Moment hierarchy for the mixed-field Ising antiferromagnet on the doubled hexagonal close-packed lattice, J = (1, 1, 1), g = 10, h = 1.5

Spins 1/2 with Pauli matrices X, Y, Z sit on the infinite doubled hexagonal close-packed lattice (two copies, or layers, joined site by site). Its 3D cell has four sites (A1 to A4), and A1(1,0,0) is A1 shifted by (1,0,0) cells. Each cell's 26 bonds form three symmetry classes:
class 1, J₁ = 1: A1–A1(1,0,0), A1–A1(0,1,0), A1–A1(1,1,0), A2–A2(1,0,0), A2–A2(0,1,0), A2–A2(1,1,0), A3–A3(1,0,0), A3–A3(0,1,0), A3–A3(1,1,0), A4–A4(1,0,0), A4–A4(0,1,0), A4–A4(1,1,0) (in a layer, making sheets)
class 2, J₂ = 1: A1–A3, A1–A3(−1,0,0), A1–A3(0,1,0), A1–A3(0,0,−1), A1–A3(−1,0,−1), A1–A3(0,1,−1), A2–A4, A2–A4(−1,0,0), A2–A4(0,1,0), A2–A4(0,0,−1), A2–A4(−1,0,−1), A2–A4(0,1,−1) (in a layer, making separate nets)
class 3, J₃ = 1: A1–A2, A3–A4 (rungs, making dimers)
H = Σ J ZᵢZⱼ − h Σ Xᵢ − g Σ Zᵢ counts each bond once, with g = 10 and h = 1.5. Bound the ground-state energy per site, e.

Bounds and proved ranges are rounded outwards (lower ends down, upper ends up), and a tiny safety margin can shift even round values. Gaps and percentages come from the printed numbers.

Let z₁, z₂, z₃ be the means of ⟨ZZ⟩ over each class, x that of ⟨X⟩ over the sites and m that of ⟨Z⟩ over the sites. Then e = 3z₁ + 3z₂ + 0.5 z₃ − 1.5 x − 10m. A site's X term anticommutes with its half of its bonds plus its Z term, of norm 16.5. Their squares add, so e ≥ −√(1.5² + 16.5²) ≥ −16.5681.

Any state bounds e from above. These repeat a unit along the given cell vectors, perhaps with commuting or disjoint gates on top, so that interval arithmetic can evaluate them on the infinite lattice.
optimized unit | repeated by | e ≤
16 unentangled spins | (2,0,0) (0,2,0) (0,0,1) | −5.2481
16 spins with 104 commuting gates exp(−iθSᶻSᶻ), one a bond, in local axes | (2,0,0) (0,2,0) (0,0,1) | −5.2539
one 16-site cluster | (2,0,0) (1,2,0) (0,0,1) | −5.2504
one 16-site cluster joined by four 4-site gates | (2,0,0) (0,2,0) (0,0,1) | −5.2519

The matrix ⟨P†Q⟩ over any list of operators is positive semidefinite in every state. A ground state averaged over symmetries keeps its energy, so entries can be equated under translations and 48 point operations, and many vanish or coincide by spin symmetries and time reversal. Optimizing over the remaining entries, or moments, is a semidefinite program, whose dual certificate is verified in interval arithmetic. The list is centred on A1, with 1 included, and reach is the sum of an operator's sites' distances from the centre, in bonds. For example, with A1, A1(1,0,0), A3, A2 as sites 0 to 3, the matrix's real part includes
P \ Q | Z₀ | Z₁ | Z₂ | Z₃ | iY₀
Z₀ | 1 | z₁ | z₂ | z₃ | x
Z₁ | z₁ | 1 | z₂ | ⟨Z₁Z₃⟩ | 0
Z₂ | z₂ | z₂ | 1 | ⟨Z₂Z₃⟩ | 0
Z₃ | z₃ | ⟨Z₁Z₃⟩ | ⟨Z₂Z₃⟩ | 1 | 0
iY₀ | x | 0 | 0 | 0 | 1

rung | operators added (how many) | moments | e ≥ | relative gap to −5.2539 | uncertified z₁, z₂, z₃, x, m | seconds
1 | X, Y, Z to reach 1 (42); H's own bond strings to reach 1 (13) | 75 | −5.4062 | 2.9% | 0.11, 0.11, 0.07, 0.50, 0.54 | <0.1
2 | H's own bond strings to reach 2 (37) | 146 | −5.4038 | 2.9% | 0.11, 0.11, 0.07, 0.50, 0.53 | <0.1
3 | other Pauli strings on bonds to reach 1 (104) | 340 | −5.3299 | 1.4% | 0.10, 0.10, 0.07, 0.47, 0.52 | 0.6
4 | X, Y, Z to reach 2 (210); H's own bond strings to reach 3 (145) | 2134 | −5.2837 | 0.57% | 0.08, 0.08, 0.05, 0.41, 0.52 | 11

Starting from rung 3's −5.3299, each group of operators is either dropped or extended by one shell, and the extensions' gains were used to choose rung 4:
operators | e ≥ if dropped | next reach (how many) | moments | e ≥ if extended
X, Y, Z | −5.6268 | 2 (210) | 1303 | −5.2846
H's own bond strings | −5.3317 | 3 (145) | 1093 | −5.3026
other Pauli strings on bonds | −5.4038 | 2 (296) | 1687 | −5.3141
Dropping X, Y, Z costs most, 0.2969 or 391% of that rung's gap. Of the extensions that were run, that of X, Y, Z gains most, 0.0453 or 60% of that rung's gap.

Rung 4 raises the −16.5681 found by hand to −5.2837, with a separate certificate that isn't printed. So −5.2837 ≤ e ≤ −5.2539, which is 0.0058 to 0.0356 below the unentangled state's −5.2481. Minimizing and maximizing a mean under rung 3 and e ≤ −5.2539 bounds it too.
symmetry-averaged mean | rung 4, uncertified | best trial state | proved range
z₁ | 0.078 | 0.055 | −0.028 to 0.276
z₂ | 0.077 | 0.055 | −0.025 to 0.276
z₃ | 0.051 | 0.040 | not run
x | 0.411 | 0.350 | not run
m | 0.516 | 0.508 | 0.446 to 0.618
ZZ on A1–A3(1,1,0) (2 steps) | 0.543 | not run | 0.230 to 0.945
ZZ on A1–A4 (2 steps) | 0.339 | not run | 0.204 to 0.496
ZZ on A1–A4(1,1,0) (3 steps) | 0.135 | not run | not run
ZZ on A1–A2(0,0,1) (3 steps) | 0.041 | not run | not run

At other values of h, rung 3 and a state with commuting gates, its repeating unit and angles chosen afresh for each row, give these bounds, beside some of the rung's uncertified means:
h | e ≥ | e ≤ | relative gap | x | ZZ on A1–A3(1,1,0)
0 | −5.0001 | −4.9999 | 0.0040% | 0.00 | 0.60
0.5 | −5.0310 | −5.0274 | 0.072% | 0.13 | 0.59
1 | −5.1365 | −5.1109 | 0.50% | 0.30 | 0.55
2 | −5.6030 | −5.4652 | 2.5% | 0.61 | 0.44
2.5 | −5.9306 | −5.7937 | 2.4% | 0.69 | 0.40
3.5 | −6.6701 | −6.5870 | 1.3% | 0.77 | 0.35